Local-energy lower bounds in the M = 0⁺ sector of charges −1, −2, +3 with masses 6, 1, ∞ in a plane

Particles 1, 2 and 3 have charges −1, −2, +3 and masses 6, 1, ∞, and move in a continuous plane, with 1/r potentials. With ħ = 1,
H = p₁²/12 + p₂²/2 − 3/r₁ − 6/r₂ + 2/r₁₂,
where r₁ and r₂ are measured from particle 3.
The M = 0⁺ sector has angular momentum 0 and even parity under reflection. Its continuum starts at E∞ = −108, the 1s energy of the pair (1, 3). Bound the bottom E₁ of its spectrum from below without knowing any higher level, with gaps relative to the binding energy B = E∞ − E₁.

Bounds and the final range are rounded outwards (lower ends down, upper ends up). Gaps come from the printed numbers.

Barta's inequality. Take φ = exp(−S), which needn't be normalizable. Writing ψ = φf gives ⟨H⟩ = ∫ |φ|² Σᵢ|∇ᵢf|²/(2mᵢ) + ⟨Hφ/φ⟩, so E₁ is at least the infimum of the local energy Hφ/φ = V + Σᵢ(ΔᵢS − |∇ᵢS|²)/(2mᵢ). The poles of the potential V cancel if S's slope in each distance is exactly that pair's reduced mass times its attraction, divided by ½ (in a plane), here 6 × 3/0.5, 1 × 6/0.5 and −(6/7) × 2/0.5. That gives S₀ = 36r₁ + 12r₂ − (24/7)r₁₂ and, with θᵢ the angle at particle i,
Hφ/φ = −1308/7 + (144/7) cos θ₁ + (288/7) cos θ₂.
This is least on a straight line, since a stationary triangle would need all three cosines' coefficients to share a strict sign. With particle 1, 2 or 3 in the middle it is −1164/7, −1452/7 or −876/7, so E₁ ≥ −1452/7. Dropping the repulsion gives −180, which is better. From above, 140 Hylleraas terms give E₁ ≤ −144.139, which sets the scale B ≈ 36.14.

Cubic corrections. Take S = S₀ + P/(ℓ² + r₁² + r₂²) with ℓ = 0.2, where the cubic P leaves those slopes unchanged wherever two particles meet. Hφ/φ is concave in P, so the best P solves a convex problem. Its terms were dropped one at a time, always the one least missed on a sample of triangles. The table admits them in the reverse order, and gives the best bound so far:
term added | E₁ ≥ | gap/B
r₁(r₂² − r₁₂²) | −1452/7 | 1.8
r₁₂² | −192.3 | 1.3
r₂³ | −182.3 | 1.1
r₁³ | −179.3 | 0.97
r₁₂³ | −171.7 | 0.76
r₂(r₁² − r₁₂²) | −167.8 | 0.65
[r₁r₂(r₁ + r₂ − r₁₂) + r₁₂(r₁² + r₂²)/2] | −165.5 | 0.59
r₂² | −165.1 | 0.58
r₁₂(r₁² − r₂²) | −164.6 | 0.57
r₁² | −164.5 | 0.56
With all the terms, ℓ = 0.01 gives −176.1, ℓ = 0.04 gives −171.1 and ℓ = 0.08 gives −167.2.

Certificates. Clearing denominators turns Hφ/φ − E into a polynomial of degree 11, and its Bernstein coefficients are checked to be nonnegative on boxes of size and shape that cover all triangles, however large. With P's coefficients rounded, which can cost a little,
P = 0.26r₁₂² − 2.1r₁(r₂² − r₁₂²) proves E₁ ≥ −193.6;
P = 0.71r₁₂² − 6.5r₁³ − 2.6r₂³ − 1.5r₁₂³ − 2.8r₁(r₂² − r₁₂²) proves E₁ ≥ −172.4;
P = 0.34r₂² + 0.55r₁₂² − 12r₁³ − 6.4r₂³ − 3.8r₁₂³ − 3.9r₁(r₂² − r₁₂²) − 5.5r₂(r₁² − r₁₂²) + 1.6r₁₂(r₁² − r₂²) + 4.7[r₁r₂(r₁ + r₂ − r₁₂) + r₁₂(r₁² + r₂²)/2] proves E₁ ≥ −164.7. On a few triangles, the local energy of S₀ compares as follows with that for the last P, whose three parts use the unrounded slopes:
r₁, r₂, r₁₂ | Hφ/φ for S₀ | S's three slopes | V | terms linear in S | quadratic term | Hφ/φ
0.07, 0.14, 0.07 | −166 | 33.7, 8.71, −1.02 | −57 | 53 | −130 | −134
0.07, 0.14, 0.21 | −125 | 35.0, 9.98, −1.04 | −76 | 53 | −136 | −159
0.07, 0.35, 0.42 | −125 | 36.8, 6.61, −1.68 | −55.2 | 46.7 | −115.1 | −123.6
0.14, 0.07, 0.07 | −207 | 27.7, 12.0, −0.537 | −78.6 | 101.8 | −139.7 | −116.5
0.14, 0.7, 0.7 | −144 | 36.7, 5.62, −1.02 | −27 | 23 | −122 | −126
0.21, 0.28, 0.35 | −142 | 30.4, 8.12, 0.242 | −30 | 9 | −112 | −133
0.28, 0.35, 0.07 | −166 | 28.9, 9.27, −1.83 | 0.7 | 3.1 | −106.4 | −102.6
0.35, 0.14, 0.28 | −181 | 23.4, 13.3, 1.39 | −44.29 | 49.94 | −134.36 | −128.71

What holds the cubic bound down at ℓ = 0.2. The dual optimum (uncertified) is a distribution over the triangles where Hφ/φ is least. Each row merges nearby triangles and shows the heaviest:
weight | r₁, r₂, r₁₂
38% | 0.068, 0.112, 0.165
29% | ≈ 0, 0.0986, 0.0986 (flat)
19% | 0.0191, 0.0191, ≈ 0 (flat)
6% | infinitely large, as 1.00 : 1.00 : ≈ 0 (flat)
4% | 0.0400, ≈ 0, 0.0400 (flat)
3% | infinitely large, as 1.00 : ≈ 0 : 1.00 (flat)
1% | all others

Higher degrees. Take S = S₀ + P/(ℓ² + r₁² + r₂²)ⁿ, with P of degree 2n + 1 and ℓ from a coarse scan:
n | coefficients | ℓ | E₁ ≥ | gap/B | seconds
1 | 10 | 0.2 | −164.5 | 0.56 | 0.8
2 | 40 | 0.08 | −147.61 | 0.096 | 4
3 | 98 | 0.05 | −144.803 | 0.018 | 30
So −144.803 ≤ E₁ ≤ −144.139. The binding energy lies between 36.139 and 36.803.